A bound from hypervirial identities for a sextic potential in five dimensions

(a) A particle in five dimensions has H = −∇² + V with V = r⁶/4 + r⁴/4 − r²/4 (ħ²/2m = 1). E₀ is its lowest energy with angular momentum ℓ = 1. Bound E₀ from below using only the relations between the moments of an eigenstate.
(b) As in (a), with V = r⁶/4 + 4r⁴ − r²/4.
(c) As in (a), with V = r⁶/4 + 9r⁴ − r²/4.

Bounds are rounded outwards (lower ones down, upper ones up). Gaps and percentages come from the rounded numbers as printed.

(a) Writing ψ = rYf(r), with Y a spherical harmonic, makes f a radial function in 7 dimensions, with ∇²f = f″ + 6f′/r and weight r⁶.

In an eigenstate the commutator of H with rⁿ⁺¹ d/dr averages to zero. Eliminating f′² by the equation of motion leaves E⟨rⁿ⟩ = ⟨rⁿV + rⁿ⁺¹V′/(2n + 2)⟩ − (n(n − 5)(n + 5)/(4(n + 1)))⟨rⁿ⁻²⟩. A combination of these reads E⟨w⟩ = ⟨wU⟩, and if its weight w(r) is positive then E ≥ inf U.

Here
  n = 2: E⟨r²⟩ = ⟨r⁸/2 + 5r⁶/12 − r⁴/3 + 7/2⟩
The weight w = r² gives wU = r⁸/2 + 5r⁶/12 − r⁴/3 + 7/2, and
  r²(U − 23/6) = r⁸/2 + 5r⁶/12 − r⁴/3 − 23r²/6 + 7/2 = r²(r² − 1)²(r²/2 + 17/12) + 2(r² − 21/16)² + 7/128 ≥ 0
so E₀ ≥ 23/6 > 3.83.

Add
  n = 4: E⟨r⁴⟩ = ⟨2r¹⁰/5 + 7r⁸/20 − 3r⁶/10 + 9r²/5⟩
  n = 6: E⟨r⁶⟩ = ⟨5r¹²/14 + 9r¹⁰/28 − 2r⁸/7 − 33r⁴/14⟩
The weight w = r⁶ − 5r⁴ + 7r² = r²(r² − 5/2)² + 3r²/4 gives wU = 5r¹²/14 − 47r¹⁰/28 + 41r⁸/28 + 53r⁶/12 − 197r⁴/42 − 9r² + 49/2, and
  r²(r⁴ − 5r² + 7)(U − 19/4) = 5r¹²/14 − 47r¹⁰/28 + 41r⁸/28 − r⁶/3 + 1601r⁴/84 − 169r²/4 + 49/2 = (r² − 1)²[r²(r² − 5/2)²(5r²/14 + 23/28) + (59/56)(r² − 35/12)² + 7213/8064] + 8(r² − 113/84)² + 73/441 ≥ 0
so E₀ ≥ 19/4 = 4.75.

Upper bound. The mean energy of any trial state is at least E₀. The state f = e^(−ar²/2) has ⟨rⁿ⁺²⟩/⟨rⁿ⟩ = (n + 7)/(2a), and kinetic energy 7a/2. So ⟨H⟩ = 7a/2 + 693/(32a³) + 63/(16a²) − 7/(8a), which has a minimum near a = 2.17, and a = 2 gives E₀ ≤ 7 + 693/256 + 63/64 − 7/16 = 2625/256 < 10.26.

A more flexible state does better. Take f = (1 + 2r²)φ with φ = e^(−3r²/2), so that f′/φ = r − 6r³. Averaging over the normalized φ², ⟨rⁿ⁺²⟩/⟨rⁿ⟩ = (n + 7)/6, so ⟨r²⟩ = 7/6, ⟨r⁴⟩ = 7/4, ⟨r⁶⟩ = 77/24, ⟨r⁸⟩ = 1001/144 and ⟨r¹⁰⟩ = 5005/288. Then
  norm = ⟨4r⁴ + 4r² + 1⟩ = 7 + 14/3 + 1 = 38/3
  kinetic = ⟨36r⁶ − 12r⁴ + r²⟩ = 231/2 − 21 + 7/6 = 287/3
  potential = ⟨r¹⁰ + 2r⁸ + r⁶/4 − 3r⁴/4 − r²/4⟩ = 5005/288 + 1001/72 + 77/96 − 21/16 − 7/24 = 1463/48
and E₀ ≤ (287/3 + 1463/48)/(38/3) = 6055/608 < 9.96.

So 4.75 ≤ E₀ ≤ 9.96, a gap of 52% of the height above the bottom of the well (9.96). Numerically (uncertified) E₀ ≈ 9.915. On the same scale the lower bounds 3.83 and 4.75 miss it by 61% and 52%, and the upper bounds 10.26 and 9.96 by 3.5% and 0.45%.

(b) Here
  n = 2: E⟨r²⟩ = ⟨r⁸/2 + 20r⁶/3 − r⁴/3 + 7/2⟩
The weight w = r² gives wU = r⁸/2 + 20r⁶/3 − r⁴/3 + 7/2, and
  r²(U − 8) = r⁸/2 + 20r⁶/3 − r⁴/3 − 8r² + 7/2 = (r² − 2/3)²(r⁴/2 + 22r²/3 + 47/9) + 4(r² − 29/54)² + 37/1458 ≥ 0
so E₀ ≥ 8.

Add
  n = 4: E⟨r⁴⟩ = ⟨2r¹⁰/5 + 28r⁸/5 − 3r⁶/10 + 9r²/5⟩
  n = 6: E⟨r⁶⟩ = ⟨5r¹²/14 + 36r¹⁰/7 − 2r⁸/7 − 33r⁴/14⟩
The weight w = r⁶ − 13r⁴/4 + 3r² = r²(r² − 13/8)² + 23r²/64 gives wU = 5r¹²/14 + 269r¹⁰/70 − 1189r⁸/70 + 839r⁶/40 − 47r⁴/14 − 117r²/20 + 21/2, and
  r²(4r⁴ − 13r² + 12)(U − 19/2) = 10r¹²/7 + 538r¹⁰/35 − 2378r⁸/35 + 459r⁶/10 + 1541r⁴/14 − 687r²/5 + 42 = (r² − 2/3)²[r²(r² − 2)²(10r²/7 + 2414/105) + (4274/105)(r² − 3/2)² + 1891r²/420 + 102/35] + 11899r⁶/3780 + 508r⁴/315 ≥ 0
so E₀ ≥ 19/2 = 9.5.

Upper bound. The state f = e^(−ar²/2) has ⟨rⁿ⁺²⟩/⟨rⁿ⟩ = (n + 7)/(2a), and kinetic energy 7a/2. So ⟨H⟩ = 7a/2 + 693/(32a³) + 63/a² − 7/(8a), which has a minimum near a = 3.44, and a = 7/2 gives E₀ ≤ 49/4 + 99/196 + 36/7 − 1/4 = 3459/196 < 17.65.

So 9.50 ≤ E₀ ≤ 17.65, a gap of 47% of the height above the bottom of the well (17.5). Numerically (uncertified) E₀ ≈ 17.478. On the same scale the lower bounds 8.00 and 9.50 miss it by 54% and 46%, and the upper by 0.98%.

(c) Here
  n = 2: E⟨r²⟩ = ⟨r⁸/2 + 15r⁶ − r⁴/3 + 7/2⟩
The weight w = r² gives wU = r⁸/2 + 15r⁶ − r⁴/3 + 7/2, and
  r²(U − 81/8) = r⁸/2 + 15r⁶ − r⁴/3 − 81r²/8 + 7/2 = (r² − 1/2)²(r⁴/2 + 31r²/2 + 14) + 25r⁴/24 ≥ 0
so E₀ ≥ 81/8 > 10.1.

Add
  n = 4: E⟨r⁴⟩ = ⟨2r¹⁰/5 + 63r⁸/5 − 3r⁶/10 + 9r²/5⟩
  n = 6: E⟨r⁶⟩ = ⟨5r¹²/14 + 81r¹⁰/7 − 2r⁸/7 − 33r⁴/14⟩
The weight w = r⁶ − 5r⁴/2 + 2r² = r²(r² − 5/4)² + 7r²/16 gives wU = 5r¹²/14 + 74r¹⁰/7 − 431r⁸/14 + 123r⁶/4 − 127r⁴/42 − 9r²/2 + 7, and
  r²(2r⁴ − 5r² + 4)(U − 37/3) = 5r¹²/7 + 148r¹⁰/7 − 431r⁸/7 + 221r⁶/6 + 1168r⁴/21 − 175r²/3 + 14 = (r² − 1/2)²[(r² − 3/2)²(5r⁴/7 + 24r² + 224/9) + 101r⁴/18 + 34r²/3] + 17r⁶/21 + 29r⁴/112 ≥ 0
so E₀ ≥ 37/3 > 12.3.

Upper bound. The state f = e^(−ar²/2) has ⟨rⁿ⁺²⟩/⟨rⁿ⟩ = (n + 7)/(2a), and kinetic energy 7a/2. So ⟨H⟩ = 7a/2 + 693/(32a³) + 567/(4a²) − 7/(8a), which has a minimum near a = 4.38, and a = 9/2 gives E₀ ≤ 63/4 + 77/324 + 7 − 7/36 = 7385/324 < 22.8.

So 12.3 ≤ E₀ ≤ 22.8, a gap of 46% of the height above the bottom of the well (22.6). Numerically (uncertified) E₀ ≈ 22.59. On the same scale the lower bounds 10.1 and 12.3 miss it by 55% and 46%, and the upper by 0.93%.